The best shape of cluster for the Hubbard model on a two-dimensional net with four-rings, 10-rings and five sites per cell at n = 1

Spin-½ electrons move on an infinite two-dimensional lattice with sites A, B, C, D and E in each cell. Each cell's bonds, with the far end's cell offset in brackets, are of three types:
  α: A–C, A–D, B–C, B–D
  β: B–E, E–A(1,0)
  γ: C–D(0,1)
Coordination numbers are 3 for A, B, C and D, and 2 for E.

  H = −Σ_bonds t T_ij + Σ_sites (U/2) q_i²,

with T_ij = Σ_σ (c†_iσ c_jσ + h.c.) and q_i = n_i − 1. Here t = 1 and U = 4. There is n = 1 electron per site, and e is the ground-state energy per site.

Which of these clusters of five sites gives the highest lower bound on e? Sites are named by position, so B10 is site B of cell (1,0).
  (a) B00 C00 E00 D01 A10
  (b) B00 C00 E00 B01 D01
  (c) B00 C00 D00 E00 D01
  (d) A00 B00 C00 E00 D01

Bounds are rounded outwards (lower ones down, upper ones up). Gaps come from the printed numbers.

Averaging a ground state over the lattice's symmetries keeps its energy and gives equivalent terms equal means. The equivalent sites are A ~ B and C ~ D. So if a cluster operator h has the same total coefficient, for each type of term, as one cell of H, then 5e = ⟨h⟩, which is at least the lowest level λ of h over all sectors of particle number and Sᶻ. Particle–hole symmetry makes a chemical potential unnecessary. A cluster's means refer to the lowest state of h, or to a mixture if there are several. A cell has four α bonds, two β bonds and one γ bond, so with the sites numbered as listed, equal weights are:
cluster | bonds | shape | weight of a bond (α, β, γ) | of a site (A, C, E)
(a) | α 12, β 13 35, γ 24 | path | 4, 1, 1 | 1, 1, 1
(b) | α 12 45, β 13, γ 25 | path | 2, 2, 1 | 1, 1, 1
(c) | α 12 13, β 14, γ 25 | tree | 2, 2, 1 | 2, 2/3, 1
(d) | α 13 23, β 24, γ 35 | tree | 2, 2, 1 | 1, 1, 1

Upper bounds come from trial states. Uncorrelated sites, filled at random so as to minimize just the on-site terms, have energy 0. A Hartree–Fock state in a doubled cell (local spins up to 0.39, hardly any net spin) gives e ≤ −0.6114. Separate strips holding 13/14 of the bonds, in matrix-product states of bond dimension 120, give e ≤ −0.6475. A gap is the distance from a lower bound to −0.6475, relative to the energy 0.6475 gained over the uncorrelated sites.

N lists the particle numbers in one optimal mixture, with uncertified probabilities.
cluster | equal weights | optimized weights | gap | N | seconds
(a) | −1.4800 | −1.1872 | 83% | 4 (0.095), 5 (0.810), 6 (0.095) | 0.1
(b) | −1.2677 | −1.1764 | 82% | 4 (0.02), 5 (0.96), 6 (0.02) | <0.1
(c) | −1.0159 | −0.9758 | 51% | 5 | <0.1
(d) | −1.1959 | −1.0281 | 59% | 4 (0.025), 5 (0.950), 6 (0.025) | 0.1

Cluster (c) is best either way. Reweighting helps (a) most, by 0.2928.

The weights of (a) round to
  h = −4 T_12 − 1.72 T_13 − 0.28 T_35 − T_24 + 4 q_1² + 3.99 q_2² + 0.01 q_4² + 2 q_3².
With 0, 1, 2, … electrons the lowest levels are about 10.00, 1.71, −3.91, −5.66, −5.934, −5.936, −5.934, −5.66, −3.91, 1.71, 10.00. The proved minimum gives e ≥ −5.9363/5 ≥ −1.1873. A separate certificate, not shown, has less rounded coefficients, and its own minimum over all particle numbers gives −1.1872.

The weights of (d) round to
  h = −1.21 T_13 − 2.79 T_23 − 2 T_24 − T_35 + 0.27 q_1² + 3.73 q_2² + 4.09 q_3² − 0.09 q_5² + 2 q_4².
The levels are about 10.00, 2.75, −2.42, −4.28, −5.142, −5.140, −5.142, −4.28, −2.42, 2.75, 10.00. The proved minimum gives e ≥ −5.1425/5 = −1.0285. A separate certificate with less rounded coefficients gives −1.0281.

For (c), h is the sum over rows of the coefficient times the average of the operators.
operators | equal share | mean at equal shares (uncertified) | optimized coefficient, rounded
T_ij on α bonds, total −4:
  T_12 | 1/2 | 0.88 | −2.52
  T_13 | 1/2 | 1.19 | −1.48
q_i² on C and D, total 4:
  q_2² | 1/3 | 0.30 | 3.6
  q_3² | 1/3 | 0.21 | 0.15
  q_5² | 1/3 | 0.22 | 0.25
The terms that leave no choice add −2 T_14 − T_25 + 4 q_1² + 2 q_4².
The levels are about 10.00, 2.96, −2.02, −3.86, −4.62, −4.879, −4.62, −3.86, −2.02, 2.96, 10.00. The proved minimum gives e ≥ −4.8786/5 ≥ −0.9758. Equal weights let ⟨T_13⟩ exceed ⟨T_12⟩ by 0.31, and the optimum brings both to about 1.05.

The gap 0.3283 of (c) splits among the terms of H by the difference of their uncertified means:
term | coefficient per site | mean in the bound | in the best trial state | part of the gap
T_ij on α bonds | −0.8 | 1.0464 | 0.7326 | 0.251
T_ij on β bonds | −0.4 | 1.0411 | 0.9357 | 0.042
T_ij on γ bonds | −0.2 | 1.3133 | 0.5319 | 0.156
q_i² on A and B | 0.8 | 0.3227 | 0.2273 | −0.076
q_i² on C and D | 0.8 | 0.2619 | 0.1980 | −0.051
q_i² on E | 0.4 | 0.1821 | 0.1974 | 0.006

Two shapes can share H, each adding its own λ. Pairing (c) with (d) gives −0.9342 and with (b) −0.9752, and pairing it with (a) gains nothing at this precision.

Result: −0.9342 ≤ e ≤ −0.6475, a gap of 44%. The lower bound comes from pairing (c) with (d), by a separate certificate that is not shown. The best mean-field energy found, −0.6114, is too high by 0.0361 to 0.3228.

With U set to zero, the optimized bounds become (a) −1.9670, (b) −1.9226, (c) −1.7172 and (d) −1.8123, so the lead is unchanged.